Counting the bound states of the Gaussian shell of radius 1

In the continuum in three dimensions, H = −∇² + V(r) (ħ = 1, mass ½), with V(r) = −60e^(−(r − 1)²). For E = 0, −20 and −40, limit the number N(ℓ) of levels below E with angular momentum ℓ, and the total Σ(2ℓ + 1)N(ℓ).

Limits and their constants are rounded outwards to the digits shown (lower ones down, upper ones up), before being turned into whole counts. The tables' limits and the percentages come from the printed numbers.

In t = ln r, N(ℓ) counts the levels of −d²/dt² − q below −λ², where λ = ℓ + ½ and q = r²(E − V). At E = 0, q = 60r²e^(−(r − 1)²), which peaks at r ≈ 1.6. As q ≤ 107.22 ≤ 10.5², only ℓ ≤ 9 can count (Hardy). Each nodal interval needs its own share of ∫q₊^p dt, where q₊ = max(q, 0) (Bargmann for p = 1, otherwise Glaser–Martin–Grosse–Thirring):
∫q₊ dt ≈ 109.02, times 1/2, gives N ≤ 54.51/λ
∫q₊² dt ≈ 7898.9, times 3/16, gives N ≤ 1482/λ³
∫q₊⁴ dt ≈ 6.2834×10⁷, times 945/8192, gives N ≤ 7249000/λ⁷
Solvable wells in t, with y ∝ r^b, give both limits. Morse's c + A(2y − y²) has ⌈(√A − √(λ² − c))/|b| − ½⌉ levels. Pöschl and Teller's c + Ay/(1 + y)² has ⌈(√(A + b²/4) − 2√(λ² − c))/b − ½⌉ levels. A negative count means none. Interval arithmetic proves:
(a) Aimed at ℓ = 6, y = (r/1.6)^(2/3) allows q ≥ −441.78 + 540(2y − y²), so N ≥ ⌈34.356 − 3√(λ² + 441.78)/2⌉.
(b) Aimed at ℓ = 0, y = (r/1.8)² allows q ≥ −2.19 + 92(2y − y²), so N ≥ ⌈4.295 − √(λ² + 2.19)/2⌉.
(c) Aimed at ℓ = 6, y = (r/1.6)⁴ allows q ≤ 18.67 + 360y/(1 + y)², so N ≤ ⌈4.270 − √(λ² − 18.67)/2⌉ for λ² > 18.67.
(d) Aimed at ℓ = 0, y = (r/1.4)³ allows q ≤ 0.1 + 480y/(1 + y)², so N ≤ ⌈6.821 − 2√(λ² − 0.1)/3⌉.
The table has the three integral limits that depend on λ, which are to be rounded down, and the lettered ones, which are to be rounded up. Then come the range that all the limits prove, and the true N from a validated node count.
ℓ | p=1 | p=2 | p=4 | (a) | (b) | (c) | (d) | proved | N
0 | 109.1 | 11900 | 928000000 | 2.81 | 3.51 | none | 6.57 | 4–7 | 5
1 | 36.4 | 440 | 425000 | 2.74 | 3.24 | none | 5.85 | 4–6 | 5
2 | 21.9 | 94.9 | 11900 | 2.60 | 2.84 | none | 5.17 | 3–6 | 4
3 | 15.6 | 34.6 | 1130 | 2.39 | 2.39 | none | 4.50 | 3–5 | 4
4 | 12.2 | 16.3 | 194 | 2.11 | 1.92 | 3.65 | 3.83 | 3–4 | 3
5 | 9.92 | 8.91 | 47.7 | 1.76 | 1.44 | 2.57 | 3.17 | 2–3 | 3
6 | 8.39 | 5.40 | 14.8 | 1.35 | 0.96 | 1.85 | 2.50 | 2 | 2
7 | 7.27 | 3.52 | 5.44 | 0.88 | 0.47 | 1.21 | 1.83 | 1–2 | 2
8 | 6.42 | 2.42 | 2.27 | 0.34 | −0.02 | 0.62 | 1.16 | 1 | 1
9 | 5.74 | 1.73 | 1.04 | −0.25 | −0.52 | 0.04 | 0.50 | 0–1 | 0
The total, 201, is bracketed by 4 + 12 + 15 + 21 + 27 + 22 + 26 + 15 + 17 = 159 and 7 + 18 + 30 + 35 + 36 + 33 + 26 + 30 + 17 + 19 = 251. For ℓ ≤ 9, Bargmann alone allows 1040, and all the integrals 786. Numerically, as λ rises from ½, N drops at λ ≈ 1.52, 3.54, 5.54, 7.51 and 9.43. These have Σλ ≈ 27.54 and Σλ³ ≈ 1480, which are 51% and 99.9% of their Lieb–Thirring limits, 54.51 and 1482.

At E = −20, q = 60r²e^(−(r − 1)²) − 20r², which peaks at r ≈ 1.4 and vanishes at 2.05. As q ≤ 61.1 ≤ 8.5², only ℓ ≤ 7 can count. The integrals are about 49.719, 2093.2 and 5471100, so N ≤ 24.86/λ, 392.5/λ³ and 631200/λ⁷.
(a) Aimed at ℓ = 5, y = (r/1.4)^(5/4) allows q ≥ −101.52 + 160(2y − y²), so N ≥ ⌈9.619 − 4√(λ² + 101.52)/5⌉.
(b) Aimed at ℓ = 0, y = (r/1.5)^(5/2) allows q ≥ −0.55 + 56(2y − y²), so N ≥ ⌈2.493 − 2√(λ² + 0.55)/5⌉.
(c) Aimed at ℓ = 5, y = (r/1.4)⁴ allows q ≤ 5.27 + 224y/(1 + y)², so N ≤ ⌈3.275 − √(λ² − 5.27)/2⌉ for λ² > 5.27.
(d) Aimed at ℓ = 0, y = (r/1.2)⁴ allows q ≤ 0.23 + 352y/(1 + y)², so N ≤ ⌈4.217 − √(λ² − 0.23)/2⌉.
ℓ | p=1 | p=2 | p=4 | (a) | (b) | (c) | (d) | proved | N
0 | 49.8 | 3140 | 80800000 | 1.54 | 2.13 | none | 4.15 | 3–5 | 3
1 | 16.6 | 117 | 37000 | 1.46 | 1.82 | none | 3.51 | 2–4 | 3
2 | 9.95 | 25.2 | 1040 | 1.31 | 1.44 | 2.79 | 2.991 | 2–3 | 2
3 | 7.11 | 9.16 | 98.2 | 1.08 | 1.06 | 1.96 | 2.49 | 2 | 2
4 | 5.53 | 4.31 | 16.9 | 0.79 | 0.66 | 1.34 | 1.98 | 1–2 | 1
5 | 4.52 | 2.36 | 4.15 | 0.43 | 0.27 | 0.78 | 1.48 | 1 | 1
6 | 3.83 | 1.43 | 1.29 | 0.02 | −0.13 | 0.24 | 0.98 | 1 | 1
7 | 3.32 | 0.94 | 0.48 | −0.43 | −0.53 | −0.29 | 0.48 | 0 | 0
The total, 69, is bracketed by 3 + 6 + 10 + 14 + 9 + 11 + 13 = 66 and 5 + 12 + 15 + 14 + 18 + 11 + 13 = 88.

At E = −40, q = 60r²e^(−(r − 1)²) − 40r², which peaks at r ≈ 1.2 and vanishes at 0.363 and 1.64. As q ≤ 25.59 ≤ 5.5², only ℓ ≤ 4 can count. The integrals are about 16.287, 297.27 and 137730, so N ≤ 8.144/λ, 55.74/λ³ and 15890/λ⁷.
(a) Aimed at ℓ = 0, y = (r/1.3)³ allows q ≥ −0.98 + 22(2y − y²), so N ≥ ⌈1.063 − √(λ² + 0.98)/3⌉.
(b) Aimed at ℓ = 3, y = (r/1.2)⁶ allows q ≤ 5.31 + 84y/(1 + y)², so N ≤ ⌈1.108 − √(λ² − 5.31)/3⌉ for λ² > 5.31.
(c) Aimed at ℓ = 0, y = (r/1.1)⁶ allows q ≤ 0.2 + 172y/(1 + y)², so N ≤ ⌈1.743 − √(λ² − 0.2)/3⌉.
ℓ | p=1 | p=2 | p=4 | (a) | (b) | (c) | proved | N
0 | 16.3 | 446 | 2040000 | 0.69 | none | 1.67 | 1–2 | 1
1 | 5.43 | 16.6 | 931 | 0.46 | none | 1.27 | 1–2 | 1
2 | 3.26 | 3.57 | 26.1 | 0.16 | 0.79 | 0.93 | 1 | 1
3 | 2.33 | 1.31 | 2.47 | −0.15 | 0.23 | 0.59 | 0–1 | 1
4 | 1.81 | 0.62 | 0.43 | −0.48 | −0.18 | 0.26 | 0 | 0
The total, 16, is bracketed by 1 + 3 + 5 = 9 and 2 + 6 + 5 + 7 = 20.